Band minimum with Rashba spin–orbit coupling, in a square lattice with plane group p4

A spin-½ particle in the infinite plane has H = p² + p₁σy − p₂σx + V, where p₁ and p₂ are the components of −i∇ along ∇x and across it (on the side of ∇y), and

V = 1.5 C₁ − 0.2 C₂
C₁ = cos x cos y
C₂ = cos(2x − y) + cos(x + 2y)

Lengths are in units of a/2π and energies of (2πħ/a)²/2m, for a square of side a. Reciprocal vectors G = (h, j) have integer entries, and |G|² = h² + j². Bound its least energy E₁ over all Bloch vectors.

Bounds are rounded outwards (lower ones down, upper ones up), and squared distances are rounded up. Percentages come from the printed numbers.

Term by term V ≥ −(1.5×1 + 0.2×2) = −1.9, and subdividing the cell proves V ≥ v = −1.51. First bound E₀, the least energy of p² + V, whose eigenfunction is positive and so fully symmetric.

function | t = p² | mean square
f₁ = 1 | 0 | 1
f₂ = cos x + cos y | 1 | 1
f₃ = cos x cos y | 2 | 1/4
f₄ = cos 2x + cos 2y | 4 | 1
f₅ = cos(2x + y) + cos(x − 2y) | 5 | 1
f₆ = cos(2x − y) + cos(x + 2y) | 5 | 1
f₇ = cos 2x cos 2y | 8 | 1/4
f₈ = cos 3x + cos 3y | 9 | 1
f₉ = cos(3x − 2y) + cos(2x + 3y) | 13 | 1

C₁f₁ = f₃
C₂f₁ = f₆
Vf₁ = 1.5 f₃ − 0.2 f₆
C₁f₃ = (1/4) f₁ + (1/4) f₄ + (1/4) f₇
C₂f₃ = (1/4) f₂ + (1/4) f₅ + (1/4) f₈ + (1/4) f₉
Vf₃ = 0.375 f₁ − 0.05 f₂ + 0.375 f₄ − 0.05 f₅ + 0.375 f₇ − 0.05 f₈ − 0.05 f₉

Orthogonal to f₁ and f₃, p² + V ≥ t + v ≥ 1 − 1.51 = −0.51. So E = −0.519 is a lower bound if the Schur complement of p² + V − E on f₁ and f₃ is nonnegative. Each other function lowers that by at most the product of its couplings over t + v − E, which leaves [[a, b], [b, c]], with
a = 0.519 − 0.04/4.009 ≥ 0.509
c = 0.62975 − 0.0025/0.009 − 0.140625/3.009 − 0.0025/4.009 − (9/256)/7.009 − 0.0025/8.009 − 0.0025/12.009 ≥ 0.299
b = 0.375
As a > 0 and ac ≥ b², E₀ ≥ −0.519. From above, f₁ + u f₃ has energy (0.75 u + 0.5 u²)/(1 + 0.25 u²), and u = −0.67 gives E₀ ≤ −0.249. More functions give −0.2740 ≤ E₀ ≤ −0.2739.

Without V the least energy is min [p² − |p|] = −0.25, so E₁ ≥ −1.760. Multiplying the minimizing spinor plane wave by that eigenfunction gives E₁ ≤ E₀ − 0.25 ≤ −0.523. Completing squares, H = (p₁ + 0.5σy)² + (p₂ − 0.5σx)² − 0.5 + V. A gauge field, even a matrix one, can't bring the kinetic energy below that of the spinor's modulus, so this diamagnetic inequality gives E₁ ≥ E₀ − 0.5 ≥ −0.774. Or give a share s of p² to the spin terms and the rest to V, and add the two parts' least energies. These rows include the best of s = 0.1, 0.2, …, 0.9:

s | spin part ≥ | lattice part ≥ | E₁ ≥
0.4 | −0.625 | −0.421 | −1.046
0.6 | −0.417 | −0.560 | −0.977
0.8 | −0.313 | −0.800 | −1.113

V's symmetries, with the spin turned to match, and time reversal leave 1/4 of the zone, a triangle with corners Γ = (0, 0), M = (1/2, 1/2) and M′ = (1/2, −1/2). Keep 138 spinor waves, and use H ≥ p² − |p| − 1.51 on the rest, with |p| ≥ |G| − max |k|, in a Schur complement at energy 0.5, to get a lower matrix. Cut the domain into cells, and let μ be the lower matrix's least eigenvalue at k, which is at most the lowest band there. For any point c, μ − |k − c|² is concave in k, so its least value at the corners bounds the whole cell. With rounded entries, eight triangles give E₁ ≥ −0.638:

corners | μ there | c | squared distance to c | least difference
Γ, (1/4, 0), (1/4, −1/4) | −0.543, −0.602, −0.601 | (0.24, −0.12) | 0.072, 0.015, 0.017 | −0.618
Γ, (1/4, 1/4), (1/4, 0) | −0.543, −0.601, −0.602 | (0.24, 0.12) | 0.072, 0.017, 0.015 | −0.618
(1/4, −1/4), (1/2, −1/4), M′ | −0.601, −0.599, −0.550 | (0.37, −0.28) | 0.016, 0.018, 0.066 | −0.617
(1/4, −1/4), (1/2, 0), (1/2, −1/4) | −0.601, −0.609, −0.599 | (0.38, −0.12) | 0.034, 0.029, 0.032 | −0.638
(1/4, 0), (1/4, 1/4), (1/2, 0) | −0.602, −0.601, −0.609 | (0.38, 0.12) | 0.032, 0.034, 0.029 | −0.638
(1/4, 0), (1/2, 0), (1/4, −1/4) | −0.602, −0.609, −0.601 | (0.38, −0.12) | 0.032, 0.029, 0.034 | −0.638
(1/4, 1/4), (1/2, 1/4), (1/2, 0) | −0.601, −0.599, −0.609 | (0.38, 0.12) | 0.034, 0.032, 0.029 | −0.638
(1/4, 1/4), M, (1/2, 1/4) | −0.601, −0.550, −0.599 | (0.37, 0.28) | 0.016, 0.066, 0.018 | −0.617

Ritz's value at about (0.404, 0), found by the bisection below, gives E₁ ≤ −0.613031. The slack is the distance to the best upper bound, as a share of E₀ − E₁ ≈ 0.339. Now bisect the worst cell repeatedly, each half keeping its parent's bound if that is better. Here the corner values and distances aren't rounded.

method | E₁ ≥ | slack | time
diamagnetic | −0.774 | 47% | –
sharing, s = 0.6 | −0.977 | 107% | –
one triangle | −0.800 | 55% | 16 ms
eight triangles | −0.636 | 6.8% | 0.2 s
30 triangles | −0.6154 | 0.70% | 0.7 s
120 triangles | −0.613037 | 0.0018% | 3.0 s

So −0.613037 ≤ E₁ ≤ −0.613031. At Γ the band is at least −0.543, so the minimum isn't there. The spin terms gain between 1.35 and 1.36 times what they do without V. At other couplings:

spin–orbit terms times | E₀ − E₁ | without V | a near-best k
0.5 | [0.078, 0.079] | 0.063 | (0.26, 0)
1 | [0.339, 0.340] | 0.250 | (0.40, 0)
1.5 | [0.777, 0.778] | 0.563 | (0.09, 0.08)